Temple and Schur bounds for Fe₃ as a sulfide-bridged triangle

All 3 sites are Fe²⁺ (s = 2). H = Σ J Sᵢ·Sⱼ over 3 bonds (model values, cm⁻¹):
J = 100 on 2–3
J = 90 on 1–3
J = 80 on 1–2
Bound E(S), the lowest energy of total spin S, and find the ground state's spin.

Bounds are rounded outwards (lower ones down, upper ones up), and the terms of Schur's sum are rounded up. Errors and differences come from the printed numbers.

With S(…) summing spins, H is H₀ = 80 S₁·S₂ + 90 S(1,2)·S₃ plus V = 10 S₂·S₃. If S(1,2) has spin a, H₀ has Kambe's levels ε = −5 a(a+1) + 45 S(S+1) − 750. Also 10 S₂·S₃ ≥ −10×2×(2 + 1) = −60.

By Weyl, a sector's nth level is at least its nth ε − 60; ρ is this bound for n = 2. Its first Kambe state has ⟨H⟩ = η ≥ E, where each bond of V adds J × projection factors × the dot product of the groups it joins. V's squared elements w to other states follow from 6j symbols, and only nonzero ones are listed. Temple gives E ≥ η − Σw/(ρ − η) if η < ρ. The Schur complement gives E ≥ L if L < ρ and Σ w/(ε − 60 − L) ≤ η − L.

S = 1, 3 multiplets: a = 3 at ε = −720, 2 at −690, 1 at −670.
  η = −720 + 10×(1/2)×(−8) = −760, and ρ = −750.
  To a = 2 at −690: w = 10²×8/5 = 160
  Temple: E ≥ −760 − 160/10 ≥ −776.00.
  Schur: L = −768.61 works, as 160/18.61 ≤ 8.598 ≤ 8.61.

S = 0, 1 multiplet: a = 2 at ε = −780.
  η = −780 + 10×(1/2)×(−6) = −810, which is E.

Diagonalization certifies −763.589 ≤ E(1) ≤ −763.588. Errors from that upper end, relative to η − E ≈ −760 + 763.588 = 3.588, with Schur and Ritz keeping the lowest Kambe states exactly:
  Weyl: ≥ −780 (457%)
  Temple: ≥ −776.00 (346%)
  1 state: ≥ −768.61 (140%), ≤ −760 (100%)
  2 states: ≥ −764.03 (12%), ≤ −763.31 (7.7%)
Second-order perturbation theory, −760 − 160/30 ≈ −765.33, is too low by 49% of η − E.

For other spins Weyl gives E(2) ≥ −640 from a = 4, E(3) ≥ −370 from a = 4, E(4) ≥ −10 from a = 4, and no less for the rest. So S = 0 is lowest, by between −763.589 + 810 = 46.411 and −763.588 + 810 = 46.412 cm⁻¹.